Flux 0 or π in the Hubbard model on the orthogonal-dimer chain

Spin-½ electrons move on an infinite one-dimensional lattice with sites A, B, C and D in each cell. Each cell's bonds, with the far end's cell offset in brackets, are of three types:
  α (sides): A–B, A–C, B–D, C–D, with t = 1
  β (dimers): B–C, with t = 1.5
  γ (dimers): D–A(1), with t = 1.5
Each site has three bonds.

  H = −Σ_bonds t T_ij + Σ_sites U d_i,

with T_ij = Σ_σ (c†_iσ c_jσ + h.c.), n_i = n_i↑ + n_i↓ and d_i = n_i↑ n_i↓. Here U = 2. In a second model t has the opposite sign on A–B and B–D, in every cell. Which has the lower ground-state energy per site e, at n = 1/4, 1/2, 1, 5/4 and 3/2 electrons per site?

Bounds are rounded outwards (lower ones down, upper ones up), and a tiny safety margin can shift even round values. Gaps come from the printed numbers.

Only the product of signs around a ring matters. The mean diagonal element of the k-th power of the matrix −t_ij sums closed walks of k steps. For k = 2 to 5 it is 4.25, −4.5, 31.0625 and −63.75 in the first model, and 4.25, 4.5, 31.0625 and 63.75 in the second, so rings of three sites tell them apart.

Lower bounds come from Anderson's argument. In a symmetry-averaged state equivalent terms have equal means, so one cell of H − μ Σ n_i has the same mean as any cluster operator h with the same total coefficient for each type of term. That mean is at least the lowest level of h over all particle numbers. The equivalent sites are A ~ D and B ~ C. In the second model the symmetries may change signs of c, so within a type a hopping on a reversed bond counts with a minus sign. The coefficients are optimized on the sites B0 C0 D0 A1, and then on A0 B0 C0 D0 A1 B1 C1 D1, there with T_ij and S_i·S_j allowed on further pairs (S_i the spin at i), in 5 s a point. Sites are named by position, so B1 is site B of cell 1. Upper bounds are from matrix-product states of bond dimension up to 56. The gap between the two is given relative to the energy that the upper bound gains over uncorrelated sites, filled at random so as to minimize just the on-site terms.

For the first model at n = 1, with sites numbered from 1 as listed, the coefficients on four sites, at μ = 1.24, round to
  h = −4(T_13 + T_23)/2 − 1.5 T_12 − 1.5 T_34 + 3.4 d_3 + 0.6 d_4 + 4(d_1 + d_2)/2 − 2.93 n_3 + 0.45 n_4 − 2.48(n_1 + n_2)/2.
With 0, 1, 2, … electrons the lowest levels are about 0.00, −5.86, −10.78, −11.072, −11.087, −9.97, −7.92, −5.30, −1.92. The proved minimum gives e ≥ [−11.0867 + 1.24 × 4]/4 ≥ −1.532.

For the second, the coefficients on four sites, at μ = 0, round to
  h = 2 T_13 − 2 T_23 − 1.5 T_12 − 1.5 T_34 + 3.38 d_3 + 0.62 d_4 + 2 d_1 + 2 d_2 + 0.3 n_3 − 0.3 n_4.
The levels are about 0.00, −2.62, −4.47, −5.77, −6.127, −5.35, −4.30, 1.39, 8.00. The proved minimum gives e ≥ −6.1267/4 ≥ −1.532.

The table's other lower bounds, including all those on 8 sites, come from separate certificates that are not shown. Unless stated otherwise, what follows uses the better lower bound in each row.
n | model | lower bound, 4 sites | lower bound, 8 sites | upper bound | uncorrelated sites | gap
1/4 | first | −0.876 | −0.852 | −0.821 | 0 | 3.8%
1/4 | second | −0.626 | −0.597 | −0.565 | 0 | 5.7%
1/2 | first | −1.644 | −1.467 | −1.431 | 0 | 2.5%
1/2 | second | −1.111 | −0.974 | −0.938 | 0 | 3.8%
1 | first | −1.532 | −1.363 | −1.338 | 0 | 1.9%
1 | second | −1.532 | −1.363 | −1.338 | 0 | 1.9%
5/4 | first | −0.941 | −0.764 | −0.728 | 0.500 | 2.9%
5/4 | second | −1.281 | −1.125 | −1.065 | 0.500 | 3.8%
3/2 | first | −0.111 | 0.026 | 0.062 | 1.000 | 3.8%
3/2 | second | −0.644 | −0.467 | −0.431 | 1.000 | 2.5%

The second energy minus the first lies, at
  n = 1/4: between −0.597 + 0.821 = 0.224 and −0.565 + 0.852 = 0.287, so the first model is lower.
  n = 1/2: between −0.974 + 1.431 = 0.457 and −0.938 + 1.467 = 0.529, so the first model is lower.
  n = 1: between −1.363 + 1.338 = −0.025 and −1.338 + 1.363 = 0.025, so these bounds do not decide. The energies are in fact equal: up to signs of c the second model reverses every t, and so does particle–hole conjugation.
  n = 5/4: between −1.125 + 0.728 = −0.397 and −1.065 + 0.764 = −0.301, so the second model is lower.
  n = 3/2: between −0.467 − 0.062 = −0.529 and −0.431 − 0.026 = −0.457, so the second model is lower.
The 4-site bounds already decide n = 1/4, 1/2, 5/4 and 3/2. By continuity the two energies cross between n = 1/2 and 5/4.